Nine neutrons in the 0k17/2 shell with pairing and a quadrupole force: bounds on the lowest I = 13/2 level

Nine neutrons occupy one j = 17/2 orbit, a finite basis of 18 states. In MeV,
H = −3 n₀ − 0.89 n₂ − 0.65 n₄ − 0.32 n₆ + 0.04 n₈ + 0.35 n₁₀ + 0.5 n₁₂ + 0.37 n₁₄ − 0.21 n₁₆,
where n_J counts the pairs of angular momentum J = 0, 2, …, 16. The pair energies are those of a quadrupole–quadrupole attraction, rounded, with a further 2 MeV of attraction for J = 0. Bound E, the lowest of the 69 levels with total spin I = 13/2.

Bounds are rounded outwards (lower ones down, upper ones up), and the certificate's collected terms down. Gaps and percentages come from the printed numbers.

⟨H⟩ depends only on the mean n_J ≥ 0, so minimizing it under any conditions that every state obeys bounds E from below. There are 9·8/2 = 36 pairs, so E ≥ 36·(−3) = −108. Written as a sum over pairs, I² fixes X = 6 n₂ + 20 n₄ + 42 n₆ + 72 n₈ + 110 n₁₀ + 156 n₁₂ + 210 n₁₄ + 272 n₁₆ at I(I + 1) + 9·7·j(j + 1) = 195/4 + 20349/4 = 5136. These sum rules give −55.32, at n₀ = 291/17 and n₁₆ = 321/17.

The square of the rank-k multipole operator (k = 2, …, 17) can't be negative. Recoupled into pairs, it is G_k = 9 + 2 Σ R_k(J) n_J ≥ 0, with R_k(J) = −18{17/2 17/2 J; 17/2 17/2 k} (a 6j symbol). With v particles unpaired (the seniority), the quasi-spin Casimir gives n₀ = (9 − v)(11 − v)/36. The levels divide into 2 with v = 3, 14 with v = 5, 33 with v = 7 and 20 with v = 9, so n₀ ≤ 4/3.

Of these 17 inequalities the minimum violates nine. Each step imposes the violated one that raises the bound most. Only the closest runners-up are named, and bounds come from the unrounded minima.
1. G₁₇ ≈ 9 − 2 n₀ − 1.4316 n₂ − 0.6507 n₄ − 0.1839 n₆ − 0.0311 n₈ − 0.003 n₁₀ − 0.0001 n₁₂ − 3×10⁻⁶ n₁₄ − 2×10⁻⁸ n₁₆ is −25.2 there. Imposing G₁₇ ≥ 0 gives E ≥ −17.67, at n₀ ≈ 2.96, n₆ ≈ 16.74 and n₁₆ ≈ 16.30. In its place, n₀ ≤ 4/3 would give −22.26, G₃ (which was −33) would give −23.70 and G₅ (which was −43) would give −27.66.
2. G₄ = 9 + (14212 n₀ + 9229 n₂ + 763 n₄ − 5474 n₆ − 5126 n₈ + 935 n₁₀ + 5489 n₁₂ + 440 n₁₄ − 6256 n₁₆)/7106 is −12.3 there. Imposing G₄ ≥ 0 gives E ≥ −13.22, at n₀ ≈ 3.33, n₆ ≈ 12.74, n₁₂ ≈ 7.08 and n₁₆ ≈ 12.85. In its place, n₀ ≤ 4/3 would give −15.40, G₇ (which was −6.9) would give −16.02 and G₁₅ (which was −7.4) would give −16.10.
3. Imposing n₀ ≤ 4/3 gives E ≥ −10.99, at n₀ = 4/3, n₄ ≈ 7.76, n₆ ≈ 6.99, n₁₂ ≈ 6.31 and n₁₆ ≈ 13.62. In its place, G₁₅ (which was −5.8) would give −12.21.
4. G₆ ≈ 9 + 2 n₀ + 0.6347 n₂ − 0.7703 n₄ − 0.4437 n₆ + 0.6201 n₈ + 0.2212 n₁₀ − 0.6705 n₁₂ + 0.518 n₁₄ − 0.7248 n₁₆ is −11.5 there. Imposing G₆ ≥ 0 gives E ≥ −9.55, at n₀ = 4/3, n₄ ≈ 9.54, n₈ ≈ 3.47, n₁₀ ≈ 6.40, n₁₄ ≈ 2.55 and n₁₆ ≈ 12.71. In its place, G₃ (which was −3.0) would give −10.50.
5. G₁₃ ≈ 9 − 2 n₀ + 0.9582 n₂ − 0.6115 n₄ + 0.2747 n₆ + 0.2067 n₈ − 0.6965 n₁₀ − 0.2793 n₁₂ − 0.0258 n₁₄ − 0.0005 n₁₆ is −3.31 there. Imposing G₁₃ ≥ 0 gives E ≥ −9.46, at n₀ = 4/3, n₄ ≈ 9.44, n₈ ≈ 5.94, n₁₀ ≈ 1.52, n₁₂ ≈ 2.27, n₁₄ ≈ 3.49 and n₁₆ ≈ 12.00. In its place, G₈ (which was −2.5) would give −9.48.
6. G₃ = 9 − (9044 n₀ + 7091 n₂ + 3241 n₄ − 994 n₆ − 3766 n₈ − 3595 n₁₀ − 329 n₁₂ + 3640 n₁₄ + 1904 n₁₆)/4522 is −2.0 there. Imposing G₃ ≥ 0 gives E ≥ −9.44, at n₀ = 4/3, n₂ ≈ 0.415, n₄ ≈ 8.53, n₈ ≈ 5.86, n₁₀ ≈ 2.93, n₁₂ ≈ 2.26, n₁₄ ≈ 2.01 and n₁₆ ≈ 12.66. In its place, G₁₁ (which was −2.9) would give −9.44.
7. G₅ ≈ 9 − 2 n₀ − 0.983 n₂ + 0.4206 n₄ + 0.8345 n₆ + 0.0042 n₈ − 0.7209 n₁₀ − 0.0181 n₁₂ + 0.707 n₁₄ − 0.9303 n₁₆ is −2.97 there. Imposing G₅ ≥ 0 gives E ≥ −8.96, at n₀ = 4/3, n₂ ≈ 2.90, n₄ ≈ 0.946, n₆ ≈ 7.88, n₈ ≈ 3.84, n₁₂ ≈ 5.25, n₁₄ ≈ 1.53 and n₁₆ ≈ 12.32. In its place, G₁₁ (which was −0.94) would give −9.43.
8. G₇ ≈ 9 − 2 n₀ − 0.2706 n₂ + 0.8762 n₄ − 0.1587 n₆ − 0.5775 n₈ + 0.556 n₁₀ − 0.1241 n₁₂ − 0.1484 n₁₄ − 0.4522 n₁₆ is −3.54 there. Imposing G₇ ≥ 0 gives E ≥ −8.84, at n₀ = 4/3, n₂ ≈ 1.35, n₄ ≈ 5.07, n₆ ≈ 3.38, n₈ ≈ 6.08, n₁₂ ≈ 4.65, n₁₄ ≈ 1.99 and n₁₆ ≈ 12.15.
Now all 17 hold, and G₁₇ and G₁₃ are no longer tight. For a certificate, subtract the conditions with rounded multipliers, collect terms, and give all 36 pairs the lowest coefficient:
H ≥ H − 0.4247 G₄ − 1.996 (4/3 − n₀) − 0.1381 G₆ − 0.507 G₃ − 0.2886 G₅ − 0.0349 G₇ − 0.004522 (X − 5136)
≥ 8.0239 − 0.4686 n₀ − 0.4683 n₂ − 0.4683 n₄ − 0.4683 n₆ − 0.4682 n₈ − 0.4483 n₁₀ − 0.4683 n₁₂ − 0.4682 n₁₄ − 0.4683 n₁₆
≥ 8.0239 − 36·0.4686 ≥ −8.85. The unrounded certificate, which isn't printed, proves the stronger −8.84.
Leaving out one group at a time, the linear program falls to −21.71 without the odd-rank G_k, to −14.30 without the even-rank G_k and to −11.08 without seniority.

Trial states in this sector bound E from above. One of greatest G₂, with n_J ≈ 0.54, 2.49, 2.96, 3.91, 3.86, 3.83, 4.13, 5.33, 8.95, gives E ≤ −3.35. The best I = 13/2 vector in 1,437 determinants (0.2 s), with n_J ≈ 1.19, 1.37, 3.23, 3.66, 4.11, 4.10, 4.22, 5.44, 8.69, gives E ≤ −4.15. The best vector's excess of 4.70 MeV over −8.85 comes from the certificate's terms (multiplier times value in the unrounded state), led by 0.4247·4.20 for G₄ (38%), 0.507·1.92 for G₃ (21%), 0.1381·5.28 for G₆ (16%), 0.2886·2.45 for G₅ (15%) and 1.996·0.146 for (4/3 − n₀) (6%).

For O of the form a†a†a† (T1) or a†a†a (T2), the three-body terms of O†O + OO† ≥ 0 cancel, which leaves 46 matrix conditions on the n_J, of size ≤ 9. Step 8 violates 30, above all T2 at rank 11/2. That one implies 12 n₀ + 16 n₂ + 13 n₄ + 10 n₆ + 18 n₈ + 17 n₁₀ + 5 n₁₂ + 81 n₁₄ − 69 n₁₆ ≥ 0, where step 8 has −407, and this cut alone gives −7.73. With all 46, a minimum (uncertified) has n_J ≈ 1.33, 1.06, 4.05, 4.05, 3.57, 3.64, 3.80, 5.06, 9.43.
conditions | E ≥ | gap | time
sum rules | −55.32 | 887% | <1 ms
linear program | −8.84 | 81% | 3 ms
+ T1 | −6.03 | 33% | 30 ms
+ T2 | −5.66 | 26% | 90 ms
Gaps to the upper bound are shares of the 5.77 MeV of binding below 1.62, the mean energy of all states. So −5.66 ≤ E ≤ −4.15 MeV, with the lower bound from the T2 row, whose own certificate isn't printed.

Adding ⟨H⟩ ≤ −4.15 and extremizing each n_J encloses its mean in the true lowest state.
J | linear program | + T1, T2
0 | 0.00 to 1.34 | 0.58 to 1.34
2 | 0.00 to 5.45 | 0.49 to 2.84
4 | 0.00 to 8.61 | 1.52 to 5.51
6 | 0.00 to 10.45 | 1.75 to 6.30
8 | 0.00 to 10.50 | 2.34 to 7.04
10 | 0.00 to 9.39 | 2.45 to 5.96
12 | 0.00 to 10.69 | 2.84 to 6.17
14 | 0.63 to 10.93 | 4.41 to 7.29
16 | 6.85 to 12.16 | 7.89 to 9.47
An average state has n₀ = 4/17, so the lowest one has at least 2.4 times as many J = 0 pairs.